Delsarte–Yudin bounds for 53 axes on ℝP² with the Gaussian core exp(−30r²)

N = 53 undirected axes in ℝ³ act as classical particles. Two at an angle θ have the distance r = sin θ. The energy E sums exp(−30r²) over all 1378 pairs, and E₀ is its minimum.

Bounds are rounded outwards (lower ones down, upper ones up). Gaps come from the printed bounds, and shares of the gap are rounded so that they add up.

With t = cos²θ, a pair has f(t) = exp(30t − 30). The zonal polynomials of ℝP² are P₁ = (3t − 1)/2, P₂ = (35t² − 30t + 3)/8, P₃ = (231t³ − 315t² + 105t − 5)/16, P₄ = (6435t⁴ − 12012t³ + 6930t² − 1260t + 35)/128, P₅ = (46189t⁵ − 109395t⁴ + 90090t³ − 30030t² + 3465t − 63)/256, P₆ = (676039t⁶ − 1939938t⁵ + 2078505t⁴ − 1021020t³ + 225225t² − 18018t + 231)/1024, … By the addition theorem, each structure factor S_k = 1 + (2/53) Σ_pairs P_k(t) is a sum of squares. For h = Σ c_k P_k,
E = 1404.5 c₀ − 26.5 h(1) + Σ_pairs (f − h) + 26.5 Σ_(k≥1) c_k S_k,
so E₀ ≥ 1404.5 c₀ − 26.5 h(1) if h ≤ f and c₁, c₂, … ≥ 0.

Where should h touch f? The uniform moments are ⟨t^j⟩ = 1/3, 1/5, 1/7, 1/9, 1/11, 1/13, 1/15, 1/17, 1/19, … If S₁ to S_m vanished, a particle's 52 partners would have Σ t^j = 53⟨t^j⟩ − 1 = 50/3, 48/5, 46/7, 44/9, 42/11, 40/13, 38/15, 36/17, 34/19, … up to j = m. Rule m, the Gauss or Radau quadrature for these sums, puts w partners at each root t of a polynomial. As f's derivatives are nonnegative, its Hermite interpolant there is an h ≤ f. Each has c_k ≥ 0, and proves E₀ ≥ 26.5 Σ w f. The last column is the rule's own 1 + Σ w P_(m+1)(t), which no real configuration can make negative. All entries are calculated from the unrounded t and w.
m | polynomial | t (w) | f(t) | lower bound | S_(m+1)
1 | 78t − 25 | 0.321 (52) | 1.403×10⁻⁹ | 1×10⁻⁶ | −19
2 | t(125t − 72) | 0 (23.06), 0.576 (28.94) | 9.358×10⁻¹⁴, 2.991×10⁻⁶ | 0.002 | −15
3 | 1645t² − 1350t + 129 | 0.110 (33.79), 0.710 (18.21) | 2.568×10⁻¹², 0.0001679 | 0.08 | −13
4 | t(2709t² − 2870t + 585) | 0 (14.69), 0.275 (24.75), 0.784 (12.56) | 9.358×10⁻¹⁴, 3.630×10⁻¹⁰, 0.001533 | 0.51 | −10
5 | 4389t³ − 5670t² + 1785t − 80 | 0.054 (24.05), 0.412 (18.62), 0.826 (9.33) | 4.665×10⁻¹³, 2.174×10⁻⁸, 0.005481 | 1.35 | −8.5
6 | t(6864t³ − 10395t² + 4410t − 455) | 0 (10.65), 0.152 (19.49), 0.511 (14.43), 0.851 (7.43) | 9.358×10⁻¹⁴, 9.061×10⁻¹², 4.261×10⁻⁷, 0.01143 | 2.24 | −6.4
7 | 160875t⁴ − 276276t³ + 145530t² − 23940t + 595 | 0.030 (18.17), 0.248 (15.84), 0.576 (11.61), 0.864 (6.38) | 2.304×10⁻¹³, 1.573×10⁻¹⁰, 2.992×10⁻⁶, 0.01677 | 2.836 | −3.6
8 | t(206635t⁴ − 386100t³ + 234234t² − 50820t + 2835) | 0 (7.78), 0.084 (14.97), 0.310 (13.16), 0.606 (10.1), 0.868 (5.99) | 9.358×10⁻¹⁴, 1.164×10⁻¹², 1.037×10⁻⁹, 7.353×10⁻⁶, 0.01911 | 3.037 | 1.3
At m = 9, 184756t⁵ − 328185t⁴ + 180180t³ − 30030t² + 63 has a root outside (0, 1). Rule 8 has S₁₀ = 11, S₁₁ = −4.8, S₁₂ = 0.21, S₁₃ = 0.28, S₁₄ = 0.54.

For an explicit h of degree 5, round the nodes to 0.1, 0.1, 0.4, 0.4, 0.8, 0.8 (doubled where h is tangent). Calculated unrounded and shown to 5 decimals (or to one digit where that would give 0), f's divided differences are
order 0: 2×10⁻¹², 2×10⁻¹², 2×10⁻⁸, 2×10⁻⁸, 0.00248, 0.00248
order 1: 6×10⁻¹¹, 5×10⁻⁸, 5×10⁻⁷, 0.0062, 0.07436
order 2: 2×10⁻⁷, 1×10⁻⁶, 0.01549, 0.17041
order 3: 4×10⁻⁶, 0.02213, 0.38731
order 4: 0.03161, 0.52169
order 5: 0.70011
h = 2×10⁻¹² + (6×10⁻¹¹)(t − 0.1) + (2×10⁻⁷)(t − 0.1)² + (4×10⁻⁶)(t − 0.1)²(t − 0.4) + 0.03161(t − 0.1)²(t − 0.4)² + 0.70011(t − 0.1)²(t − 0.4)²(t − 0.8)
= −0.00085 + 0.02226t − 0.20241t² + 0.75953t³ − 1.2286t⁴ + 0.70011t⁵
= 0.00173 + 0.00925 P₁ + 0.01308 P₂ + 0.01356 P₃ + 0.00854 P₄ + 0.00388 P₅.
Here f − h = (t − 0.1)²(t − 0.4)²(t − 0.8)² f⁽⁶⁾(ξ)/720 ≥ 0, h(1) = 0.05 and E₀ ≥ 1.1.

Rule 8 violates S₁₁ ≥ 0. Linear programs go further, with h ≤ f proved in interval arithmetic.
degree | k > 8 held at S_k ≈ 0 | nearest shells t (w) with w ≥ 0.01, uncertified | lower bound | next S_k ≤ −0.002 (k ≤ 26) | seconds
11 | 11 | 0.322 (12.4), 0.609 (9.89), 0.868 (5.96) | 3.051 | S₁₂ = −4.9 | 0.1
12 | 11, 12 | 0.356 (9.55), 0.616 (9.43), 0.869 (5.91) | 3.071 | S₁₃ = −4.6 | 0.1
13 | 11, 12, 13 | 0.435 (5.24), 0.626 (8.48), 0.869 (5.85) | 3.093 | S₁₄ = −3.8 | 0.09
14 | 11, 12, 13, 14 | 0.51 (4.98), 0.641 (6.75), 0.87 (5.79) | 3.111 | S₁₅ = −2.6 | 0.1
26 | 11, 12, 13, 14, 15, 16, 21, 22, 23 | 0.552 (6.08), 0.659 (4.82), 0.87 (5.75) | 3.122 | – | 0.2

The best of 1000 numerical descents has, numerically, the point group Ci, 53 inequivalent sites and the Delaunay coordinations 5 (×7), 6 (×45), 7 (×1), with t from 0 to 0.896. Its verified energy gives 3.122 ≤ E₀ ≤ 3.276. Relative to the upper bound, the gap is 100% at degree 1, 100% at 2, 98% at 3, 84% at 4, 59% at 5, 32% at 6, 13% at 7, 7.3% at 8, 6.9% at 11, 6.3% at 12, 5.6% at 13, 5.0% at 14 and 4.7% at 26.

Of the remaining gap of 0.154, Σ (f − h) supplies 56.0% (all shares are uncertified, and from unrounded values). Here the trial's pairs are assigned to the relaxed optimum's nearest shell in t, for the first 7 of 9:
r | partners, relaxed | partners, trial | share of gap
0.360 | 5.75 | 5.89 | 53.2%
0.584 | 4.82 | 4.6 | 2.1%
0.670 | 6.08 | 6.64 | 0.6%
0.816 | 8.49 | 7.4 | 0.1%
0.888 | 6.23 | 6.72 | under 0.1%
0.940 | 2.27 | 3.55 | under 0.1%
0.963 | 8.31 | 5.55 | under 0.1%
The S_k supply 44.0%, with 16.8% from those that the next table leaves out. Forbidding P_k at degree 26 adds the last column to the relative gap. A 0 means zero within the solvers' tolerance.
k | c_k | relaxed S_k | trial S_k | share of gap | loss
1 | 0.0386 | 0 | 0.0021 | 1.4% | 95%
2 | 0.0590 | 0 | 0.0028 | 2.8% | 95%
6 | 0.0263 | 0 | 0.0039 | 1.8% | 45%
7 | 0.0120 | 0 | 0.021 | 4.4% | 23%
8 | 0.00333 | 0 | 0.054 | 3.1% | 7.5%
9 | 0 | 3.2 | 4.0 | 0% | 0
10 | 0 | 5.0 | 3.4 | 0% | 0
11 | 0.00105 | 0 | 0.42 | 7.6% | 1.6%
12 | 0.00169 | 0 | 0.21 | 6.1% | 1.3%

No slack term can exceed the gap, so a ground state has every r ≥ 0.19 (by interval bounds on the last f − h; the trial's least is 0.323) and S₁ ≤ 0.154/(26.5c₁) ≤ 0.16.